Exactly solvable pieces for the spin-2 Heisenberg model on a modulated body-centred cubic lattice, J = (1, 1/3)

Spins 2 sit on an infinite body-centred cubic lattice with a periodic pattern of couplings. Its 3D cell has four sites (A1, A2, B1, B2), and B1(0,−1,−1) is B1 shifted by (0,−1,−1) cells. Each cell's 16 bonds form two symmetry classes:
class 1, J₁ = 1: A1–B1, A1–B1(0,−1,−1), A1–B2, A1–B2(−1,−1,0), A2–B1, A2–B1(0,−1,−1), A2–B2, A2–B2(−1,−1,0) (making sheets)
class 2, J₂ = 1/3: A1–B1(1,0,0), A1–B1(0,−1,0), A1–B2(0,−1,0), A1–B2(0,0,1), A2–B1(0,0,−1), A2–B1(−1,−1,−1), A2–B2(−1,0,0), A2–B2(−1,−1,−1) (making sheets)
H = Σ J Sᵢ·Sⱼ counts each bond once, with ħ = 1. Bound the ground-state energy per site, e.

Decimal bounds are rounded outwards (lower ones down, upper ones up). Gaps and percentages come from the printed numbers.

Let cₖ be the mean of ⟨S·S⟩ over class k. The classes have 2 and 2 bonds per site, so e = 2c₁ + (2/3)c₂. An operator inequality on a small piece, averaged over its symmetry copies, constrains c₁ and c₂ in any state. Minimizing e under such constraints gives a lower bound. A piece's sites are numbered as listed, and a sum of spins shares its letter with its quantum number.

Single bonds allow −6 ≤ c₁, c₂ ≤ 4, so e ≥ −16, with the optimum c = (−6, −6).

Stars.
(a) On the four-arm star {A1, B1, B2, B1(0,−1,−1), B2(−1,−1,0)}, K = S₂+S₃+S₄+S₅ and T = S₁+K give S₁·K = (1/2)T(T+1) − (1/2)K(K+1) − 3, with minimum −18 at (K, T) = (8, 6) (next −16 at (7, 5), then −14 at (6, 4)). Its four bonds of class 1 give 4c₁ ≥ −18, which the last optimum's −24 violates.
(b) On the eight-arm star {A1, B1, B2, B1(1,0,0), B1(0,−1,0), B2(0,−1,0), B2(0,0,1), B1(0,−1,−1), B2(−1,−1,0)}, K = S₂+…+S₉ and T = S₁+K give S₁·K = (1/2)T(T+1) − (1/2)K(K+1) − 3, with minimum −34 at (K, T) = (16, 14) (next −32 at (15, 13), then −30 at (14, 12)). Its bonds 1–2, 1–3, 1–8, 1–9 (class 1) and 1–4, 1–5, 1–6, 1–7 (class 2) give 4c₁ + 4c₂ ≥ −34, which the last optimum's −48 violates.
By (a) and (b), e = (1/3)(4c₁) + (1/6)(4c₁ + 4c₂) ≥ −6 − 17/3 = −35/3, now at c = (−9/2, −4).

Complete multipartite pieces.
(c) On the complete bipartite graph of 2 + 4 sites {A1, A2, B1, B2, B1(0,−1,−1), B2(−1,−1,0)}, K = S₁+S₂, L = S₃+S₄+S₅+S₆ and T = K+L give K·L = (1/2)T(T+1) − (1/2)L(L+1) − (1/2)K(K+1), with minimum −36 at (K, L, T) = (4, 8, 4) (next −32 at (4, 7, 3)). Its eight bonds of class 1 give 8c₁ ≥ −36, which the last optimum's −36 just meets.
They gain nothing, as c = (−9/2, −4) still satisfies all 5 inequalities kept for these pieces. The others aren't listed here.

Trial states give upper bounds.
Put B1 and B2 down and A1 and A2 up in every cell. Then 8 of 8 and 8 of 8 bonds are antiparallel, so c = (−4, −4) and e ≤ −32/3 < −10.6666.
On each antiparallel bond of class 1, with i up and j down, now apply exp(−2iθ SˣᵢSʸⱼ), and write s = sin θ, u = cos θ. These gates commute, and a partner of spin S shortens a site's mean spin by u^(2S). Summing 2S over a site's partners gives m = 16. With g = uᵐ⁻¹, a gated bond's ⟨S·S⟩ is multiplied by gᵢgⱼ + s(gᵢ + gⱼ), and any other's by u^(2S) for each partner that its ends don't share:
  c₁ = −4u³⁰ − 8su¹⁵
  c₂ = −4u³²
At s = 0.05, c ≈ (−4.245157, −3.842965) and e ≤ −11.0522.

Each row keeps the pieces above it, except in the last column. Gaps run from the exact fractions above to the −11.0522 of the gated state, relative to its magnitude.
pieces added | inequalities kept for these pieces (the strongest for each left side) | e ≥ | gap | e ≥ from these and single bonds
single bonds | 4 | −16.0000 | 45% | −16.0000
stars | 7 | −11.6667 | 5.6% | −11.6667
complete multipartite pieces | 5 | −11.6667 | 5.6% | −12.0000
The last column also rests on:
  4c₁ + 4c₂ ≥ −36, from equal weights on the complete bipartite graph of 2 + 4 sites {A1, A2(1,0,0), B2, B1(1,0,0), B2(0,−1,0), B1(0,−1,−1)}
  for complete multipartite pieces, e = (1/6)(8c₁) + (1/6)(4c₁ + 4c₂) ≥ −6 − 6 = −12
Of the inequalities kept in all rows together, eight aren't printed above, as no bound in the table needs them.

So −11.6667 ≤ e ≤ −11.0522. The gated state leaves slack 1.0194 in (a) and 1.6475 in (b). Multiplied by 1/3 and 1/6, that is 55% and 45% of the gap of 0.6145. With e ≤ −11.0522, single bonds and the lettered inequalities force −4.500 ≤ c₁ ≤ −4.039; −4.461 ≤ c₂ ≤ −3.078. Separable pairs have c₁ ≥ −4, so there are entangled bonds in class 1.

Varying J₂ alone also uses:
  4c₂ ≥ −18, from equal weights on the four-arm star {A1, B1(1,0,0), B1(0,−1,0), B2(0,−1,0), B2(0,0,1)}
The bound is then a broken line:
J₂ | optimal c | e ≥
0 to 1 | (−9/2, −4) | −9 − 8J₂
1 to 2 | (−4, −9/2) | −8 − 9J₂